The order of the levels of a Woods–Saxon model of the neutrons in ⁴⁶Ar

In the continuum in three dimensions, H = −21∇² + V(r), in MeV and fm, with V(r) = −44/(1 + e^(1.5(r − 4.6))). The spin–orbit term −0.7(ℓ·s)V′/r is added. The parameters are round model values. A level's label starts with its number of radial nodes plus one. In what order do the bound levels come, as 28 spin-½ particles fill them, and how short a proof does each step have?

Bounds are rounded outwards (lower ones down, upper ones up), and each staircase's heights away from the curve that it bounds, sometimes with an extra margin. Gaps between levels come from the printed numbers.

At a fixed energy ε, the reduced radial function obeys w″ = Qw, with Q = ℓ(ℓ + 1)/r² + (U − ε)/21 and U the whole potential. By Sturm's theorem its zeros count the sector's levels below ε, and raising Q can only remove zeros. So a staircase above Q can prove that one level is below ε, and a staircase below Q that the next is above. The table lists consecutive levels from a validated integration, with the running number of states. It then gives the gap to the next level, between the middles of their intervals and relative to the lower one's binding energy, a separating ε, and the fewest steps found for the two staircases, with at most 60 each and round radii.

level | E between | states | gap | ε | steps
1s1/2 | −33.52 and −33.51 | 2 | 25% | −31 | 5 + 2
1p3/2 | −25.20 and −25.19 | 6 | 7.8% | −24.2 | 29 + 24
1p1/2 | −23.23 and −23.22 | 8 | 30% | −20 | 11 + 5
1d5/2 | −16.23 and −16.22 | 14 | 21% | −13.9 | 14 + 18
2s1/2 | −12.838 and −12.837 | 16 | 5.4% | – | none found
1d3/2 | −12.145 and −12.144 | 20 | 43% | −10 | 15 + 7
1f7/2 | −6.891 and −6.890 | 28 | 44% | −6 | 33 + 19
2p3/2 | −3.867 and −3.866 | 32 | 45% | −3 | 56 + 47
2p1/2 | −2.138 and −2.137 | 34 | 66% | −1.4 | 57 + 34
1f5/2 | −0.7195 and −0.7194 | 40 | – | – | –
In this model the 28 particles close the 1f7/2 shell, at least 3.02 below 2p3/2.

Three of these pairs of staircases are written out below. On a step of height ±k², let a be k times its length. Then y = w′/w becomes k(y + k tanh a)/(k + y tanh a) for +k², and k(y − k tan a)/(k + y tan a) for −k². w starts at zero, and the last step adds a zero if it's entered with y < −k. A wall is an infinitely high step, which starts w at zero or ends the count. Each row gives the radius where a step ends, its height (proved in interval arithmetic), a, the new y and the zeros so far. The proof itself uses unrounded a and y.

For 1p1/2 < −20, ℓ = 1 and ℓ·s = −1, and a staircase above Q must give at least one zero:
r | height | a | y | zeros
0.52 | wall | – | ∞ | 0
0.95 | 6.268 | 1.077 | 3.161 | 0
1.35 | 1.092 | 0.4180 | 1.628 | 0
1.75 | −0.017 | 0.05215 | 0.9814 | 0
2.15 | −0.444 | 0.2665 | 0.5702 | 0
3.3 | −0.625 | 0.9092 | −0.2310 | 0
3.7 | −0.468 | 0.2736 | −0.4673 | 0
4.2 | −0.167 | 0.2043 | −0.7234 | 0
4.8 | 0.26 | 0.3059 | −0.9882 | 0
9.3 | 0.975 | 4.443 | 2.105 | 1
∞ | 0.974 | – | k ≈ 0.9869 | 1

For 1d5/2 > −20, ℓ = 2 and ℓ·s = 1, and a staircase below Q must give no zeros:
r | height | a | y | zeros
1.7 | 0.943 | 1.651 | 1.045 | 0
2.4 | −0.059 | 0.1700 | 0.5772 | 0
4.4 | −0.406 | 1.274 | −0.3805 | 0
5.2 | −0.064 | 0.2024 | −0.6255 | 0
∞ | 0.481 | – | k ≈ 0.6935 | 0

For 1d5/2 < −13.9, ℓ = 2 and ℓ·s = 1, and a staircase above Q must give at least one zero:
r | height | a | y | zeros
0.9 | wall | – | ∞ | 0
1.4 | 5.973 | 1.222 | 2.909 | 0
1.75 | 1.633 | 0.4473 | 1.762 | 0
2.05 | 0.538 | 0.2200 | 1.264 | 0
2.35 | 0.017 | 0.03912 | 0.9200 | 0
2.65 | −0.307 | 0.1662 | 0.6469 | 0
2.95 | −0.512 | 0.2147 | 0.4100 | 0
3.8 | −0.634 | 0.6768 | −0.1624 | 0
4.1 | −0.521 | 0.2165 | −0.3380 | 0
4.4 | −0.353 | 0.1782 | −0.4958 | 0
4.7 | −0.152 | 0.1170 | −0.6368 | 0
5.1 | 0.127 | 0.1425 | −0.7849 | 0
5.7 | 0.457 | 0.4056 | −0.9484 | 0
∞ | 0.742 | – | k ≈ 0.8614 | 1

For 2s1/2 > −13.9, ℓ = 0 and ℓ·s = 0, and a staircase below Q must give at most one zero:
r | height | a | y | zeros
1.25 | −1.44 | 1.500 | 0.08510 | 0
3 | −1.42 | 2.085 | 2.510 | 1
3.4 | −1.26 | 0.4490 | 0.9478 | 1
3.6 | −1.14 | 0.2135 | 0.6007 | 1
3.8 | −1.06 | 0.2059 | 0.3437 | 1
4 | −0.95 | 0.1949 | 0.1415 | 1
4.2 | −0.83 | 0.1822 | −0.02568 | 1
4.3 | −0.7 | 0.08367 | −0.09609 | 1
4.5 | −0.62 | 0.1575 | −0.2255 | 1
4.6 | −0.47 | 0.06856 | −0.2789 | 1
4.8 | −0.39 | 0.1249 | −0.3785 | 1
4.9 | −0.23 | 0.04796 | −0.4173 | 1
5.1 | −0.16 | 0.08000 | −0.4904 | 1
5.3 | −0.02 | 0.02828 | −0.5482 | 1
5.5 | 0.11 | 0.06633 | −0.5909 | 1
5.9 | 0.23 | 0.1918 | −0.6524 | 1
6.6 | 0.4 | 0.4427 | −0.6818 | 1
∞ | 0.56 | – | k ≈ 0.7483 | 1

For 1d3/2 < −10, ℓ = 2 and ℓ·s = −3/2, and a staircase above Q must give at least one zero:
r | height | a | y | zeros
0.83 | wall | – | ∞ | 0
1.3 | 7.112 | 1.253 | 3.140 | 0
1.65 | 1.964 | 0.4905 | 1.871 | 0
1.95 | 0.634 | 0.2389 | 1.327 | 0
2.25 | 0.029 | 0.05109 | 0.9555 | 0
2.55 | −0.333 | 0.1731 | 0.6627 | 0
2.85 | −0.549 | 0.2223 | 0.4120 | 0
3.5 | −0.664 | 0.5297 | −0.05023 | 0
3.8 | −0.564 | 0.2253 | −0.2258 | 0
4.1 | −0.414 | 0.1930 | −0.3775 | 0
4.4 | −0.234 | 0.1451 | −0.5059 | 0
4.7 | −0.046 | 0.06434 | −0.6128 | 0
5.1 | 0.176 | 0.1678 | −0.7172 | 0
5.7 | 0.402 | 0.3804 | −0.8265 | 0
∞ | 0.562 | – | k ≈ 0.7497 | 1

For 1f7/2 > −10, ℓ = 3 and ℓ·s = 3/2, and a staircase below Q must give no zeros:
r | height | a | y | zeros
1.95 | 1.544 | 2.423 | 1.262 | 0
2.5 | 0.335 | 0.3183 | 0.8617 | 0
3 | −0.196 | 0.2214 | 0.5299 | 0
4.6 | −0.459 | 1.084 | −0.3027 | 0
5.1 | −0.184 | 0.2145 | −0.4681 | 0
5.8 | 0.124 | 0.2465 | −0.5642 | 0
∞ | 0.466 | – | k ≈ 0.6826 | 0